Completing the square for a well between two plateaus

(a) A particle on the line has H = −d²/dx² + V with V = −(1/4) tanh⁴x − (1/4) tanh³x + 4 tanh²x (ħ²/2m = 1). E₀ is its lowest energy. Bound E₀ from below by factorizing H, and from above by a trial state.
(b) As in (a), with V = −tanh⁴x − (1/4) tanh³x + 4 tanh²x.
(c) As in (a), with V = −2 tanh⁴x − (1/4) tanh³x + 4 tanh²x.

Bounds are rounded outwards (lower ones down, upper ones up). Gaps, and the percentages by which bounds miss, come from the rounded numbers as printed.

(a) Put t = tanh x ∈ (−1, 1), so that t′ = 1 − t² and V = −t⁴/4 − t³/4 + 4t², which tends to 4 on the left and 7/2 on the right.

For real W(x), integrating ‖ψ′ + Wψ‖² by parts gives H = A†A + U, with A = d/dx + W and U = V + W′ − W². As A†A ≥ 0, E₀ ≥ inf U, and a number lies under U if the difference can be written with no negative term.

With W = at, U = −t⁴/4 − t³/4 + (−a² − a + 4)t² + a, and inf U is largest near a = 1.44. For W = 23t/16,
  W′ = 23/16 − 23t²/16 and W² = 529t²/256
  U = −t⁴/4 − t³/4 + 127t²/256 + 23/16
  U − 43/30 = −t⁴/4 − t³/4 + 127t²/256 + 1/240 = (1 − t)[t²(t/4 + 1/2) + (1/256)(t + 1)] + 1/3840 ≥ 0
so E₀ ≥ 43/30 > 1.4333.

Upper bound. The mean energy of any trial state is at least E₀. Take ψ = φ = e^(x/16) (sech x)^(3/2), so that ψ′/φ = 1/16 − 3t/2. Averaging over the normalized φ², (n + 3)⟨tⁿ⁺¹⟩ = n⟨tⁿ⁻¹⟩ + (1/8)⟨tⁿ⟩, so ⟨t⟩ = 1/24, ⟨t²⟩ = 193/768, ⟨t³⟩ = 47/2048 and ⟨t⁴⟩ = 4133/32768. Then
  kinetic = ⟨9t²/4 − 3t/16 + 1/256⟩ = 579/1024 − 1/128 + 1/256 = 575/1024
  potential = ⟨−t⁴/4 − t³/4 + 4t²⟩ = −4133/131072 − 47/8192 + 193/192 = 380609/393216
and E₀ ≤ 575/1024 + 380609/393216 < 1.5295.

So 1.4333 ≤ E₀ ≤ 1.5295, a gap of 6.3% of the zero-point energy. Numerically (uncertified) E₀ ≈ 1.52896. On the same scale the lower bound misses it by 6.3%, and the upper by 0.035%. In the numerical state, ⟨A†A⟩ makes up 3% of E₀ − 43/30 and ⟨U − 43/30⟩ the other 97%.

(b) Put t = tanh x ∈ (−1, 1), so that t′ = 1 − t² and V = −t⁴ − t³/4 + 4t², which tends to 13/4 on the left and 11/4 on the right.

With W = at, U = −t⁴ − t³/4 + (−a² − a + 4)t² + a, and inf U is largest near a = 1.23. For W = 31t/25,
  W′ = 31/25 − 31t²/25 and W² = 961t²/625
  U = −t⁴ − t³/4 + 764t²/625 + 31/25
  U − 6/5 = −t⁴ − t³/4 + 764t²/625 + 1/25 = (1 − t)[t²(t + 5/4) + (69/2500)(t + 1)] + 31/2500 ≥ 0
so E₀ ≥ 6/5 = 1.2.

With W = bt³ + at, U = −b²t⁶ − (2ab + 3b + 1)t⁴ − t³/4 + (−a² − a + 3b + 4)t² + a, and inf U is largest near a = 1.38 and b = −0.211. For W = 11t/8 − 7t³/32,
  W′ = 21t⁴/32 − 65t²/32 + 11/8 and W² = 49t⁶/1024 − 77t⁴/128 + 121t²/64
  U = −49t⁶/1024 + 33t⁴/128 − t³/4 + 5t²/64 + 11/8
  U − 11/8 = −49t⁶/1024 + 33t⁴/128 − t³/4 + 5t²/64 = (1/5)t²(t − 5/8)² + (49/1024)t⁴(t + 1)(1 − t) + 51t⁴/5120 ≥ 0
so E₀ ≥ 11/8 = 1.375.

Upper bound. Take ψ = φ = e^(x/16) (sech x)^(11/8), so that ψ′/φ = 1/16 − 11t/8. Averaging over the normalized φ², (n + 11/4)⟨tⁿ⁺¹⟩ = n⟨tⁿ⁻¹⟩ + (1/8)⟨tⁿ⟩, so ⟨t⟩ = 1/22, ⟨t²⟩ = 59/220, ⟨t³⟩ = 219/8360 and ⟨t⁴⟩ = 2349/16720. Then
  kinetic = ⟨121t²/64 − 11t/64 + 1/256⟩ = 649/1280 − 1/128 + 1/256 = 161/320
  potential = ⟨−t⁴ − t³/4 + 4t²⟩ = −2349/16720 − 219/33440 + 59/55 = 6191/6688
and E₀ ≤ 161/320 + 6191/6688 = 95559/66880 < 1.4289.

So 1.3750 ≤ E₀ ≤ 1.4289, a gap of 4.1% of the binding energy (1.32 below the continuum at 11/4). Numerically (uncertified) E₀ ≈ 1.42744. On the same scale the lower bounds 1.2000 and 1.3750 miss it by 17% and 4.0%, and the upper by 0.11%. In the numerical state, and for the last W, ⟨A†A⟩ makes up 9% of E₀ − 11/8 and ⟨U − 11/8⟩ the other 91%.

(c) Put t = tanh x ∈ (−1, 1), so that t′ = 1 − t² and V = −2t⁴ − t³/4 + 4t², which tends to 9/4 on the left and 7/4 on the right.

With W = at, U = −2t⁴ − t³/4 + (−a² − a + 4)t² + a, and inf U is largest near a = 0.914. For W = 7t/8,
  W′ = 7/8 − 7t²/8 and W² = 49t²/64
  U = −2t⁴ − t³/4 + 151t²/64 + 7/8
  U − 7/8 = −2t⁴ − t³/4 + 151t²/64 = t²(1 − t)(2t + 9/4) + 7t²/64 ≥ 0
so E₀ ≥ 7/8 = 0.875.

With W = bt³ + at, U = −b²t⁶ − (2ab + 3b + 2)t⁴ − t³/4 + (−a² − a + 3b + 4)t² + a, and inf U is largest near a = 1.20 and b = −0.450. For W = 19t/16 − 7t³/16,
  W′ = 21t⁴/16 − 5t²/2 + 19/16 and W² = 49t⁶/256 − 133t⁴/128 + 361t²/256
  U = −49t⁶/256 + 45t⁴/128 − t³/4 + 23t²/256 + 19/16
  U − 19/16 = −49t⁶/256 + 45t⁴/128 − t³/4 + 23t²/256 = t²(1 − t)[(t − 1/3)²(49t/256 + 245/768) + (t/32 + 47/864)] ≥ 0
so E₀ ≥ 19/16 = 1.1875.

Upper bound. Take ψ = φ = e^(x/8) sech x, so that ψ′/φ = 1/8 − t. Averaging over the normalized φ², (n + 2)⟨tⁿ⁺¹⟩ = n⟨tⁿ⁻¹⟩ + (1/4)⟨tⁿ⟩, so ⟨t⟩ = 1/8, ⟨t²⟩ = 11/32, ⟨t³⟩ = 43/512 and ⟨t⁴⟩ = 431/2048. Then
  kinetic = ⟨t² − t/4 + 1/64⟩ = 11/32 − 1/32 + 1/64 = 21/64
  potential = ⟨−2t⁴ − t³/4 + 4t²⟩ = −431/1024 − 43/2048 + 11/8 = 1911/2048
and E₀ ≤ 21/64 + 1911/2048 = 2583/2048 < 1.2613.

So 1.1875 ≤ E₀ ≤ 1.2613, a gap of 15% of the binding energy (0.495 below the continuum at 7/4). Numerically (uncertified) E₀ ≈ 1.25452. On the same scale the lower bounds 0.8750 and 1.1875 miss it by 77% and 14%, and the upper by 1.4%. In the numerical state, and for the last W, ⟨A†A⟩ makes up 14% of E₀ − 19/16 and ⟨U − 19/16⟩ the other 86%.